Magnetization steps of spins 1/2 on a cuboctahedron with capped triangles

All 20 sites have spin s = 1/2. H = Σ J Sᵢ·Sⱼ over 48 bonds:
J = 1 on the path 1–2–…–20, 1–13, 1–14, 2–4, 2–13, 2–14, 2–19, 3–19, 4–6, 4–11, 4–19, 5–11, 6–8, 6–11, 6–20, 7–20, 8–10, 8–15, 8–20, 9–15, 10–12, 10–13, 10–15, 11–13, 14–16, 14–17, 15–17, 17–19, 17–20, 18–20
Bound the lowest energy E(S) of each total spin. With M the total Sᶻ, which M are provably the ground state's in H − hM?

Bounds on E(S) are rounded outwards (lower ones down, upper ones up). Gaps, steps and percentages come from the printed numbers.

The polarized state has E(10) = 48×0.25 = 12. A magnon Σ uᵢS⁻ᵢ lowers this by ε if εuᵢ = Σⱼ J sⱼ(uᵢ − uⱼ). Here Σⱼ J sⱼ is 1.5 on {1,3,5,7,9,12,16,18} and 3 on {2,4,6,8,10,11,13,14,15,17,19,20}, which leads to ε(ε − 3/2)(ε − 5/2)(ε − 4)⁵(ε² − (7/2)ε + 2)³(ε² − (9/2)ε + 4)³ = 0. The largest ε is 4 (5-fold). Magnons are bosons whose hard cores and SᶻSᶻ repulsion (J > 0) only raise the energy, so E(10 − k) ≥ 12 − 4k, and ε is the saturation field. A mode with this ε has u = 1 on {2,11} and −1 on {4,13}, and 0 elsewhere. Another lives on {8,15,17,20}. No bond joins these sets, so the bound is attained for k ≤ 2, and M jumps by at least 2 at h = 4.

For S = 6, split H − 2M into solvable pieces and their symmetry images, whose minima add up to a lower bound. S(A) sums the spins on the sites A. M′ is a piece's own M:
  0.5 S(1,2,13,14)² − M′ is least at spin 0: 0.5×0 − 1×0 = 0 [8 images]
The pieces' fields total 1 on 1, 3, 5, 7, 9, 12, 16, 18; 2×1 = 2 on 2, 4, 6, 8, 10, 11, 13, 14, 15, 17, 19, 20. The field missing on single spins costs at most 8×1×(1/2) = 4. Subtract the squares' s(s+1) terms, 12. The sum is −4 − 12 = −16, so at M = S, E(S) ≥ −16 + 2S.

A moment bound minimizes ⟨H⟩ requiring only ⟨O†O⟩ ≥ 0 for spin polynomials O of a given degree (at degree 3, scalars and vectors on connected sites), and that S² acts as S(S+1) in the moments used. From degree 2 it also uses two facts about a sector's lowest state: ⟨[H, Sᵢ·Sⱼ×Sₖ]⟩ = 0, and ⟨[O, [H, O]]⟩ ≥ 0 for O = Σ c Sᵢ·Sⱼ. At S = 6 the sizes are 10 (<0.1 s), 375 (1 s) and 2133 (13 s) moments. Certified bounds on E(S), with the pieces retuned for each S:
S | multiplets | magnons ≥ | pieces ≥ | degree 1 ≥ | degree 2 ≥ | degree 3 ≥ | trial ≤
9 | 19 | 8.000 | 8.000 | −2.932 | 7.690 | 7.999 | 8.000
8 | 170 | 4.000 | 4.000 | −5.697 | 3.573 | 3.990 | 4.000
7 | 950 | 0.000 | 0.000 | −7.962 | 0.011 | 0.246 | 0.323
6 | 3705 | −4.000 | −4.000 | −9.725 | −2.879 | −2.686 | −2.545
5 | 10,659 | −8.000 | −6.000 | −10.987 | −5.088 | −4.767 | −4.399
4 | 23,256 | −12.000 | −8.000 | −11.746 | −6.806 | −6.466 | −6.096
3 | 38,760 | −16.000 | −10.000 | −12.001 | −8.088 | −7.791 | −7.366
2 | 48,450 | −20.000 | −12.000 | −12.001 | −8.852 | −8.609 | −8.343
1 | 41,990 | −24.000 | −12.000 | −12.001 | −9.177 | −8.940 | −8.606
0 | 16,796 | −28.000 | −12.000 | −12.001 | −9.231 | −8.999 | −8.687

Relative to the spectrum's width, about 12 + 8.687 = 20.687, the worst gaps to the trial energies are 93% for magnons (at S = 0), 18% for pieces (at S = 2), 53% for degree 1 (at S = 9), 3.5% for degree 2 (at S = 3) and 2.1% for degree 3 (at S = 3).

M = S is lowest wherever its trial energy − hS is below the lower bound − hS′ of every other spin S′. That proves these steps below saturation:
  M = 6 between h = −2.545 + 4.767 = 2.222 and 0.246 + 2.545 = 2.791
  M = 7 between h = 0.323 + 2.686 = 3.009 and 4 − 0.323 = 3.677
  M = 8 between h = 4 − 0.246 = 3.754 and 8 − 4 = 4
The widest of these, at 7/10 of the full M, spans 17% of the saturation field. The table leaves M = 0, 1, 2, 3, 4 and 5 undecided.